A particle in a polyiamond of 30 triangles

▲A ·· ▲B ·· ·· ·· ▲C ·· ··
▼D ▲E ▼F ▲G ▼H ▲I ▼J ▲K ··
▲L ▼M ▲N ▼O ▲P ▼Q ▲R ▼S ▲T
▼U ▲V ▼W ▲X ▼Y ▲Z ▼a ▲b ··
·· ·· ·· ▼c ·· ▼d ·· ·· ··

These equilateral triangles of side 1 are joined along their common edges. Bound the lowest eigenvalue λ₁ of the continuum −∇² with hard walls. Which corners limit the accuracy?

Bounds are rounded outwards (lower ones down, upper ones up), and the tabulated levels μ are rounded down. Gaps come from the printed bounds.

The area is 15√3/2, so Faber–Krahn gives λ₁ ≥ 1.398. Along the three lattice directions, chord lengths ℓ are at most (5, 4, 4) in P; (4, 4, 4) in X and Y; (5, 4, 3) in M, N, O and Q. Each chord costs at least π²/ℓ², |∇ψ|² is 2/3 of the three squared derivatives' sum, and no triangle, listed or not, has a smaller Σ1/ℓ² than the first, so λ₁ ≥ (2π²/3)(1/25 + 1/16 + 1/16) ≥ 1.085.

Crouzeix–Raviart functions are linear on each triangle and match only at edge midpoints. Their lowest level μ obeys μu = 16u − 4s, where s sums u over the other edges of an edge's two triangles. By Collatz–Wielandt, the largest s/u for any positive u on the 35 inner edges bounds μ from below:

edge | u | s | s/u ≤
AD | 8 | 29 | 3.625
BF | 29 | 46 + 57 = 103 | 3.552
CJ | 20 | 46 + 26 = 72 | 3.600
DE | 29 | 8 + 46 + 50 = 104 | 3.587
EF | 46 | 29 + 29 + 50 + 57 = 165 | 3.587
EM | 50 | 29 + 46 + 37 + 68 = 180 | 3.600
FG | 57 | 29 + 46 + 51 + 81 = 207 | 3.632
GH | 51 | 57 + 81 + 47 = 185 | 3.628
GO | 81 | 57 + 51 + 88 + 98 = 294 | 3.630
HI | 47 | 51 + 46 + 73 = 170 | 3.618
IJ | 46 | 20 + 47 + 73 + 26 = 166 | 3.609
IQ | 73 | 47 + 46 + 94 + 77 = 264 | 3.617
JK | 26 | 20 + 46 + 28 = 94 | 3.616
KS | 28 | 26 + 52 + 23 = 101 | 3.608
LM | 37 | 50 + 15 + 68 = 133 | 3.595
LU | 15 | 37 + 16 = 53 | 3.534
MN | 68 | 50 + 37 + 88 + 72 = 247 | 3.633
NO | 88 | 81 + 68 + 72 + 98 = 319 | 3.625
NW | 72 | 68 + 88 + 42 + 62 = 260 | 3.612
OP | 98 | 81 + 88 + 94 + 92 = 355 | 3.623
PQ | 94 | 73 + 98 + 92 + 77 = 340 | 3.618
PY | 92 | 98 + 94 + 72 + 70 = 334 | 3.631
QR | 77 | 73 + 94 + 52 + 60 = 279 | 3.624
RS | 52 | 28 + 77 + 60 + 23 = 188 | 3.616
Ra | 60 | 77 + 52 + 55 + 32 = 216 | 3.600
ST | 23 | 28 + 52 = 80 | 3.479
UV | 16 | 15 + 42 = 57 | 3.563
VW | 42 | 72 + 16 + 62 = 150 | 3.572
WX | 62 | 72 + 42 + 72 + 37 = 223 | 3.597
XY | 72 | 92 + 62 + 37 + 70 = 261 | 3.625
Xc | 37 | 62 + 72 = 134 | 3.622
YZ | 70 | 92 + 72 + 55 + 35 = 254 | 3.629
Za | 55 | 60 + 70 + 35 + 32 = 197 | 3.582
Zd | 35 | 70 + 55 = 125 | 3.572
ab | 32 | 60 + 55 = 115 | 3.594

So μ ≥ 16 − 4×247/68 = 25/17, from MN. Liu's bound 1/λ₁ ≤ 1/μ + (0.1893h)² allows for what such functions miss on triangles of side h. With h = 1 it gives λ₁ ≥ 1.396. From above, take a continuous piecewise linear ψ with these values on the lattice with h = 1/2, where dots lie on the wall:

     ·       ·               ·
   ·   ·   ·   ·           ·   ·
 ·   1   ·   3   ·   ·   ·   2   ·
   ·   3   7   9   9   8   7   4   ·
     ·   8  13  15  15  13   9   4   ·
   ·   6  12  16  18  17  13   7   2   ·
 ·   3   8  13  16  16  13   8   ·   ·   ·
   ·   3   6   9  10   9   7   3   ·
     ·   ·   ·   4   ·   3   ·   ·   ·
               ·   ·   ·   ·
                 ·       ·

With Σψ² = 3960 and Σψψ′ = 10438 over neighbouring pairs, λ₁ ≤ 32(11880 − 10438)/(11880 + 10438) ≤ 2.068. On finer meshes, the same two methods give:

h | edges | μ | lower | upper | gap/upper | time
1/2 | 160 | 1.7522 | 1.725 | 2.059 | 16% | 20 ms
1/4 | 680 | 1.8325 | 1.825 | 1.944 | 6.1% | 40 ms
1/8 | 2800 | 1.863 | 1.861 | 1.905 | 2.3% | 0.1 s
1/16 | 11360 | 1.8748 | 1.874 | 1.892 | 0.95% | 1.2 s (also bounding λ₂ to λ₅)

The finest mesh also proves λ₂ ≥ ρ = 3.72. For a normalized trial state u of energy Λ < ρ and a field σ with div σ = −Λu, let η² = ∫|σ − ∇u|². Lehmann–Goerisch gives 1/λ₁ ≤ 1/Λ + ρη²/(Λ²(ρ − Λ)).

degree | triangles | η² | lower | upper Λ | gap/upper | time
2 | 120 | 0.031 | 1.843 | 1.905 | 3.3% | 30 ms
4 | 120 | 0.0075 | 1.872 | 1.888 | 0.85% | 40 ms
2 | 272, graded | 0.0044 | 1.8777 | 1.88667 | 0.48% | 30 ms
4 | 424, graded | 3.6×10⁻⁵ | 1.882718 | 1.8827913 | 0.0039% | 0.1 s

At a corner of angle θ, ψ grows as r to the power 180°/θ. With degree 4 and no grading, the small triangles that touch singular corners hold these shares of η²:

corner shared by | angle | exponent | share
XYZcd | 300° | 3/5 | 42.9%
RSTab | 300° | 3/5 | 25.0%
ABDEF | 300° | 3/5 | 10.5%
BFGH | 240° | 3/4 | 5.6%
VWXc | 240° | 3/4 | 5.3%
CHIJ | 240° | 3/4 | 3.9%
DELM | 240° | 3/4 | 3.7%
Zabd | 240° | 3/4 | 2.8%
the other three together | – | – | <0.1%

The rest of the mesh holds 0.3%.